The best order of 8 unequal ions in a linear harmonic trap

8 classical particles move on the x axis: 6 of kind A (charge q = 4, trap energy 2x²), 1 of kind B (charge q = 6, trap energy 3x²) and 1 of kind C (charge q = 9, trap energy 4.5x²). A pair at distance r adds qq′/r. Find the order in the ground state, and enclose its energy E₀.

Bounds, including the cost of other orders, are rounded outwards (lower ones down, upper ones up), and the closest rival's energy down and its slack up. Percentages come from the printed bounds.

Clusters first. Write each trap energy as kx²/2. The k total 39, so Lagrange's identity bounds the trap energy below by Σ_pairs kk′r²/78, and each pair can be minimized alone.
pair | number | energy | best r | minimum
AA | 15 | (8/39)r² + 16/r | 3.391 | 7.0771
AB | 6 | (4/13)r² + 24/r | 3.391 | 10.6157
AC | 6 | (6/13)r² + 36/r | 3.391 | 15.9235
BC | 1 | (9/13)r² + 54/r | 3.391 | 23.8853
So E₀ ≥ 289.27. The sum of a triple's three such pair energies has the minimum (certified as below) AAA 23.688 (×20), ABA 31.208 (×15), ACA 42.232 (×15), ACB 55.067 (×6). Each pair lies in 6 triples, and dividing the total by 6 gives E₀ ≥ 317.62. The 70 clusters of 4, divided by 15, give 341.51. The 56 clusters of 5, divided by 20, give 359.99.

In a fixed order each pair energy is convex in x′ − x, so it lies above its tangent at trial positions, a constant force qq′/r². The particles then decouple. With G the net force on one from the others, minimizing kx²/2 − Gx gives E ≥ E_trial − Σ (kx − G)²/(2k) for that whole order. Take AAABCAAA at −4.36, −3.1, −2.03, −0.87, 0.62, 1.98, 3.07, 4.34. For each later particle, a row gives the distance, the pair energy and the force on that particle.
A₁ | 1.26, 12.698, 10.078 | 2.33, 6.867, 2.947 | 3.49, 6.877, 1.97 | 4.98, 7.229, 1.452 | 6.34, 2.524, 0.398 | 7.43, 2.153, 0.29 | 8.7, 1.839, 0.211
A₂ | 1.07, 14.953, 13.975 | 2.23, 10.762, 4.826 | 3.72, 9.677, 2.601 | 5.08, 3.15, 0.62 | 6.17, 2.593, 0.42 | 7.44, 2.151, 0.289
A₃ | 1.16, 20.69, 17.836 | 2.65, 13.585, 5.126 | 4.01, 3.99, 0.995 | 5.1, 3.137, 0.615 | 6.37, 2.512, 0.394
B₄ | 1.49, 36.242, 24.323 | 2.85, 8.421, 2.955 | 3.94, 6.091, 1.546 | 5.21, 4.607, 0.884
C₅ | 1.36, 26.471, 19.464 | 2.45, 14.694, 5.998 | 3.72, 9.677, 2.601
A₆ | 1.09, 14.679, 13.467 | 2.36, 6.78, 2.873
A₇ | 1.27, 12.598, 9.92
particle | G | kx | slack
A₁ | −17.346 | −17.44 | 0.0011
A₂ | −12.653 | −12.4 | 0.0080
A₃ | −8.044 | −8.12 | 0.00072
B₄ | −5.076 | −5.22 | 0.0017
C₅ | 5.439 | 5.58 | 0.0011
A₆ | 8.092 | 7.92 | 0.0037
A₇ | 12.416 | 12.28 | 0.0023
A₈ | 17.172 | 17.36 | 0.0044
The rows' pair energies sum to 40.187 + 43.286 + 43.914 + 55.361 + 50.842 + 21.459 + 12.598, and the trap adds 133.843. The minimum for AAABCAAA is therefore in [401.466, 401.490].

trial for AAABCAAA | lower | upper | gap/E₀
equal spacing 1.2 from −4.2, matched to the equilibrium | 354 | 406 | 13%
equilibrium rounded to 0.1 | 398.7 | 401.7 | 0.75%
equilibrium rounded to 0.01 | 401.466 | 401.490 | 0.0060%
equilibrium rounded to 0.001 | 401.48778 | 401.48820 | 0.00010%
Measured from the final upper bound, the cluster bounds leave 28%, 21%, 15% and 10%.

The closest rival, AAACABAA, taken at −4.34, −3.08, −1.99, −0.63, 0.68, 1.83, 3.07, 4.34, has the unbalanced forces 5×10⁻⁵, 0.093, −0.053, −0.241, 0.126, −0.057, 0.179, −0.076, so it can't go below its energy less its slack, 401.698 − 0.012 = 401.686. Certifying all 28 orders (up to reflection) at their equilibria, in interval arithmetic, took 0.06 s. The table has the lowest 14 and the highest two.
rank | order | spacings | E, at least
1 | AAABCAAA | 1.25, 1.07, 1.16, 1.49, 1.36, 1.09, 1.26 | 401.48817
2 | AAACABAA | 1.26, 1.09, 1.36, 1.31, 1.15, 1.24, 1.27 | 401.697
3 | AAAACBAA | 1.25, 1.06, 1.00, 1.31, 1.52, 1.26, 1.27 | 401.760
4 | AAAACABA | 1.25, 1.06, 1.00, 1.31, 1.34, 1.22, 1.46 | 402.413
5 | AAABACAA | 1.25, 1.07, 1.15, 1.12, 1.32, 1.47, 1.29 | 402.419
6 | AAAABCAA | 1.25, 1.06, 0.99, 1.12, 1.49, 1.47, 1.29 | 402.54
7 | AAACAABA | 1.26, 1.09, 1.36, 1.30, 0.99, 1.20, 1.46 | 402.55
8 | AABAACAA | 1.26, 1.24, 1.13, 0.96, 1.31, 1.47, 1.29 | 402.83
9 | AAAAACBA | 1.24, 1.06, 0.98, 0.96, 1.30, 1.61, 1.48 | 403.42
10 | AACAAABA | 1.29, 1.47, 1.31, 0.95, 0.97, 1.19, 1.45 | 403.75
11 | AAAACAAB | 1.25, 1.06, 1.00, 1.31, 1.33, 1.05, 1.35 | 404.02
12 | AAACAAAB | 1.26, 1.09, 1.35, 1.30, 0.98, 1.03, 1.34 | 404.22
13 | AAAABACA | 1.24, 1.06, 0.98, 1.10, 1.12, 1.37, 1.72 | 404.69
14 | AAABAACA | 1.25, 1.06, 1.14, 1.10, 0.97, 1.36, 1.71 | 404.78
27 | ABAAAAAC | 1.44, 1.18, 0.95, 0.93, 0.93, 0.98, 1.45 | 410.52
28 | BAAAAAAC | 1.32, 1.01, 0.95, 0.92, 0.93, 0.98, 1.45 | 412.24
The first equilibrium's energy is at most 401.48818. So 401.48817 ≤ E₀ ≤ 401.48818, and the ground state is AAABCAAA. Any inequivalent order costs at least 0.20 more, about 0.050% of E₀.